Casimir bounds for spins 5/2 on a triangulated polyhedron with 7 vertices

All 7 sites have spin s = 5/2. H = Σ J Sᵢ·Sⱼ over 15 bonds:
J = 4 on 1–2, 2–3, 2–6, 2–7, 3–4, 3–6, 3–7, 4–5, 4–6, 4–7, 6–7
J = 3 on 1–6, 1–7, 5–6, 5–7
Bound E₀, the lowest of its 279,936 energies, by splitting H into solvable pieces.

Bounds are rounded outwards (lower ones down, upper ones up). Gaps, the slack and its shares come from the printed numbers.

If H is a sum of pieces, E₀ is at least the sum of their lowest eigenvalues. S(A) sums the spins on the sites A, so S(A)² = Σ s(s+1) + 2Σ Sᵢ·Sⱼ. Two such spins of sizes a and b, coupled to c (written a ⊗ b → c), have S(A)·S(B) = [c(c+1) − a(a+1) − b(b+1)]/2. Images are under the 4 symmetries generated by (6 7) and (1 5)(2 4).

Minimizing each bond, E₀ ≥ −11×4×(5/2)×(5/2 + 1) − 4×3×(5/2)×(5/2 + 1) = −490. That would need S₆·S(1…5,7) = −6×8.75 = −52.5, below its minimum −40.

A star is a site with some of its neighbours. A linear program shares the couplings among stars:
  S₆·S(1,2,3,5,7) ≥ −(5/2)×(25/2 + 1) = −33.75; likewise S₆·S(1,3,4,5,7), S₇·S(1,2,3,5,6) and S₇·S(1,3,4,5,6)
  3 S₂·S(1,3,6,7) ≥ −3×(5/2)×(10 + 1) = −82.5; likewise S₄·S(3,5,6,7)
  S₁·S(2,6,7) ≥ −(5/2)×(15/2 + 1) = −21.25; likewise S₅·S(4,6,7)
  S₃·S(2,6,7) ≥ −(5/2)×(15/2 + 1) = −21.25; likewise S₃·S(4,6,7)
Pairs in several pieces get their full J: 3 + 1 = 4 on 1–2, 2–3, 2–6; 3×1 = 3 on 1–6; 4×1 = 4 on 3–6, 6–7 (and pairs equivalent by symmetry). So E₀ ≥ −4×33.75 − 2×82.5 − 2×21.25 − 2×21.25 = −385. No weights do better: ⟨Sᵢ·Sⱼ⟩ = −8.75 on 1–2, 4–5; −6.25 on 1–6, 1–7, 2–3, 2–6, 2–7, 3–4, 4–6, 4–7, 5–6, 5–7; −7.5 on 3–6, 3–7, 6–7 obeys all such inequalities at this energy. But it makes S(1,2,6,7)² = 35 + 2×(−8.75 − 4×6.25 − 7.5) = −47.5, below its minimum 0.

Adding triangles and tetrahedra:
  2 S₃·S(2,4,6,7) ≥ −2×(5/2)×(10 + 1) = −55
  S(1,2,6,7)² ≥ 0; likewise S(4,5,6,7)²
  0.5 S(1,2,6)² ≥ 0.5×(1/2)×(3/2) = 0.375; likewise S(1,2,7)², S(4,5,6)² and S(4,5,7)²
  0.5 S(2,3,6)² ≥ 0.5×(1/2)×(3/2) = 0.375; likewise S(2,3,7)², S(3,4,6)² and S(3,4,7)²
Pairs in several pieces get their full J: 2 + 2×1 = 4 on 1–2, 2–3, 2–6, 3–6; 2 + 1 = 3 on 1–6; 2×2 = 4 on 6–7 (and pairs equivalent by symmetry). Subtract the squares' s(s+1) terms, 20×8.75 = 175. So E₀ ≥ −55 + 4×0.375 + 4×0.375 − 175 = −227. Bicliques such as S(6,7)·S(1…5) gain nothing.

S(A)², S(B)² and S(A)·S(B) commute, so mixed pieces are solvable too, bonded or not:
  1.78 S(6,7)·S(1…5) + 0.89 S(6,7)² + 0.6 S(1…5)² is least at 5 ⊗ 13/2 → 3/2: 1.78×(−37.5) + 0.89×30 + 0.6×48.75 = −10.8
  1.8 S₂·S(1,3,6,7) + 0.45 S(1,3,6,7)² is least at 5/2 ⊗ 5 → 5/2: 1.8×(−15) + 0.45×30 = −13.5 [2 images]
  S₃·S(2,4,6,7) + 0.21 S(2,4,6,7)² is least at 5/2 ⊗ 5 → 5/2: (−15) + 0.21×30 = −8.7
  −1.2 S(1,2)·S(4,5) + 0.5 S(1,2)² + 0.5 S(4,5)² is least at 5 ⊗ 5 → 10: −1.2×25 + 0.5×30 + 0.5×30 = 0
  −0.58 S₃·S(1,5,6) + 0.16 S(1,5,6)² is least at 5/2 ⊗ 9/2 → 7: −0.58×11.25 + 0.16×24.75 = −2.565 [2 images]
  −0.94 S₃·S(1,5) − 0.32 S(1,5)² is least at 5/2 ⊗ 5 → 15/2: −0.94×12.5 − 0.32×30 = −21.35
  −0.42 S₂·S₄ ≥ −0.42×(5/2)×(5/2) = −2.625
Pairs in several pieces get their full J: 1.8 + 1.2 + 1 = 4 on 1–2, 2–3; 1.2 + 0.9 − 2×0.58 − 0.94 = 0 on 1–3; 1.2 − 1.2 = 0 on 1–4; 1.2 + 2×0.32 − 0.64 − 1.2 = 0 on 1–5; 1.78 + 0.9 + 0.32 = 3 on 1–6; 1.2 + 0.42 − 0.42 − 1.2 = 0 on 2–4; 1.8 + 1.78 + 0.42 = 4 on 2–6; 1.78 + 1 + 2×0.9 − 0.58 = 4 on 3–6; 1.78 + 2×0.9 + 0.42 = 4 on 6–7 (and pairs equivalent by symmetry). Subtract the squares' s(s+1) terms, 11.54×8.75 = 100.975. So E₀ ≥ −10.8 − 2×13.5 − 8.7 − 2×2.565 − 21.35 − 2.625 − 100.975 = −176.58.

Any state's mean energy bounds E₀ from above. A collinear state with 2, 4, 6 down frustrates 1–7, 2–6, 3–7, 4–6, 5–7 and gives −8×25 − 2×18.75 + 2×18.75 + 3×25 = −125. In a coupled state Sᵢ acts as gᵢS(A) (projection theorem), with g = 1 at first. Joining A to B adds the energy K times the product S(A)·S(B), where K = Σ J gᵢgⱼ over the bonds between them:
  Align S(1,3,5) to 15/2: g = 1/3.
  Align S(2,4) to 5: g = 1/2.
  Align S(6,7) to 5: g = 1/2, inner bonds 4×6.25 = 25.
  S(2,4) with S(6,7), 5 ⊗ 5 → 6: product (42 − 30 − 30)/2 = −9, K = 4×4×(1/2)×(1/2) = 4, energy −36; g scales by 1/2 and 1/2.
  S(1,3,5) with S(2,4,6,7), 15/2 ⊗ 6 → 3/2: product (3.75 − 63.75 − 42)/2 = −51, K = 6×4×(1/4)×(1/3) + 4×3×(1/4)×(1/3) = 3, energy −153.
So E₀ ≤ 25 − 36 − 153 = −164, with S = 3/2.

method | certified E₀ | relative gap to −168.41
15 bonds | ≥ −490.00 | 191%
+ 155 stars | ≥ −385.00 | 129%
+ 17 triangles and tetrahedra | ≥ −227.00 | 35%
+ 49 bicliques | ≥ −227.00 | 35%
9 pieces as above | ≥ −176.58 | 4.9%
best mixed pieces found (<0.1 s) | ≥ −176.08 | 4.6%
SDP, ⟨O†O⟩ ≥ 0 for O linear in the spins (10 moments, <0.1 s) | ≥ −197.95 | 18%
SDP, O quadratic (95 moments, <0.1 s) | ≥ −170.00 | 0.94%
collinear | ≤ −125.00 | 26%
coupled | ≤ −164.00 | 2.6%
matrix-product state (80 multiplets kept, S = 3/2, 2 s) | ≤ −168.41 | 0

Uncertified ⟨Sᵢ·Sⱼ⟩, averaged over images, in the matrix-product state (coupled state in brackets): −3.61 (−4.25) on 1–2, −5.14 (−4.25) on 1–6, −4.75 (−4.25) on 2–3, −2.14 (−2.25) on 2–6, −3.83 (−4.25) on 3–6, 6.25 (6.25) on 6–7. The last split's slack, −168.41 + 176.58 = 8.17, divides among its pieces by how far their means in that state (from unrounded correlations) exceed their minima:
piece | mean | minimum | share with images
1.8 S₂·S(1,3,6,7) + 0.45 S(1,3,6,7)² | −12.2 | −13.5 | 32%
−1.2 S(1,2)·S(4,5) + 0.5 S(1,2)² + 0.5 S(4,5)² | 2.25 | 0 | 28%
−0.58 S₃·S(1,5,6) + 0.16 S(1,5,6)² | −1.85 | −2.565 | 18%
−0.94 S₃·S(1,5) − 0.32 S(1,5)² | −20.43 | −21.35 | 11%
1.78 S(6,7)·S(1…5) + 0.89 S(6,7)² + 0.6 S(1…5)² | −10.37 | −10.8 | 5%
S₃·S(2,4,6,7) + 0.21 S(2,4,6,7)² | −8.32 | −8.7 | 5%
−0.42 S₂·S₄ | −2.46 | −2.625 | 2%
Rounding makes the shares total 101%.